A spin-6 Bose gas with collision energies 9, 2, 0, 8, 4, 4, 1: bounds for all particle numbers

N bosons of spin f = 6 share one spatial mode, so each has 13 states. With n_F the number of pairs of total spin F = 0, 2, 4, 6, 8, 10, 12,
H = 9 n₀ + 2 n₂ + 8 n₆ + 4 n₈ + 4 n₁₀ + n₁₂.
Bound the ground-state energy E_N for every N, and the energy per pair e = lim 2E_N/N².

After allowing for any numerical error, bounds are rounded outwards (lower ones down, upper ones up), and the certificate's constant and x_F terms down. Gaps and percentages come from the printed numbers, and pair fractions are rounded to sum to 1.

The energy per pair is linear in the fractions x_F of pairs with each F, and any condensate bounds it from above. In one Zeeman state the x_F are squared Clebsch–Gordan coefficients, and the energies are about 1 for |6⟩, 2.435 for |5⟩, 2.770 for |4⟩, 3.961 for |3⟩, 2.762 for |2⟩, 2.759 for |1⟩ and 3.277 for |0⟩. The lowest has x = (0, 0, 0, 0, 0, 0, 1). Among all superpositions of two Zeeman states, the following have the two lowest interior minima. The state √p |5⟩ + √(1 − p) |4⟩ has (56/23) p² + (446/161) (1 − p)² + (76/23) p(1 − p), which is 826/391 ≤ 2.1126 at p = 10/17. The state √p |2⟩ + √(1 − p) |0⟩ has at most 2.76170 p² + 3.27731 (1 − p)² + 3.43295 p(1 − p), which is at most 2.3425 at p = 0.599. A search over all 13 amplitudes finds nothing below the best of these, so e ≤ 1.0000, with x ≈ (0, 0, 0, 0, 0, 0, 1.000).

For k = 1, …, 12, the rank-k multipole's square, N + 2 Σ R_k(F) n_F with the 6j symbol R_k(F) = 13{6 6 F; 6 6 k}, isn't negative. So G_k = Σ R_k(F) x_F ≥ −1/(N − 1), which tends to 0. Minimizing over the x_F under such conditions bounds e from below. Start from e ≥ 0 at x₄ = 1, and each time impose the violated one that gains most. Only the closest runners-up are named, and bounds come from the unrounded minima.
1. G₆ = (14212 x₀ − 1938 x₂ − 3800 x₄ + 5253 x₆ − 4710 x₈ + 5797 x₁₀ + 484 x₁₂)/14212 is −0.267 there. Imposing G₆ ≥ 0 gives e ≥ 0.8870, at x₄ ≈ 0.113 and x₁₂ ≈ 0.887. In its place, G₉ (which was −0.35) would give 0.8275, G₄ (which was −0.37) would give 0.6383 and G₁ (which was −0.76) would give 0.4705.
2. G₉ = (−9044 x₀ + 4522 x₂ − 3192 x₄ + 1505 x₆ + 2762 x₈ + 349 x₁₀ + 4 x₁₂)/9044 is −0.0395 there. Imposing G₉ ≥ 0 gives e ≥ 0.9753, at x₂ ≈ 0.056, x₄ ≈ 0.081 and x₁₂ ≈ 0.863. In its place, G₁₀ (which was −0.0037) would give 0.9071.
3. G₁₀ = (624036 x₀ − 222870 x₂ − 20976 x₄ + 254541 x₆ + 77694 x₈ + 4981 x₁₀ + 36 x₁₂)/624036 is −0.023 there. Imposing G₁₀ ≥ 0 gives e ≥ 0.9987, at x₂ ≈ 0.00004, x₄ ≈ 0.00131 and x₁₂ ≈ 0.99865.
All 12 now hold. As Σ x_F = 1,
9 x₀ + 2 x₂ + 8 x₆ + 4 x₈ + 4 x₁₀ + x₁₂ ≥ 0.99872 + 2.7324 G₉ + 1.0218 G₁₀ + 9.71188 x₀ + 6.12979 x₆ + 2.03959 x₈ + 2.88768 x₁₀,
so for every N, 0.99872 N(N − 1) − 3.7542 N ≤ 2E_N ≤ N(N − 1). This certificate is rounded.

Unrounded, the best condensate has, for k ≤ 8, G₁ ≈ 0.86, G₂ ≈ 0.63, G₃ ≈ 0.39, G₄ ≈ 0.21, G₅ ≈ 0.092, G₆ ≈ 0.034, G₇ ≈ 0.010, G₈ ≈ 0.0024. Its excess of 0.00128 over 0.99872 comes from the certificate's terms (multiplier times value in the unrounded state), led by 2.7324·0.000442 for G₉ (94%) and 1.0218·5.77×10⁻⁵ for G₁₀ (5%). The other 1% is rounding.

Any q of the bosons have at least the q-particle ground energy, so that energy per pair also bounds e. It can be taken for the plain H, or after subtracting the best multiples of the G_k.
q | levels | e ≥, plain | e ≥, with G_k | gap | time
2 | 7 | 0.0000 | 0.9987 | 0.057% | 1 ms
3 | 25 | 0.9739 | 0.9999 | 0.0044% | 80 ms
4 | 86 | 0.9999 | 0.9999 | 0.0044% | 70 ms
6 | 676 | 0.9999 | 0.9999 | 0.0044% | 0.4 s
Gaps are shares of 300/91 − 1.0000, the gain over the mean pair energy. So 0.9999 ≤ e ≤ 1.0000, with the lower bound from the row q = 3, whose own certificate isn't printed.

At finite N, the bounds on E_N are:
N | ≥ (same certificate) | ≥ (linear program at this N) | ≤ (diagonalization) | ≤ (condensate)
4 | −1.6 | 1.5 | 6.0 | 6.0
5 | 0.6 | 3.1 | 10.0 | 10.0
6 | 3.7 | 6.2 | 15.0 | 15.0
8 | 12.9 | 15.6 | 28.0 | 28.0
9 | 19.0 | 21.9 | 36.0 | 36.0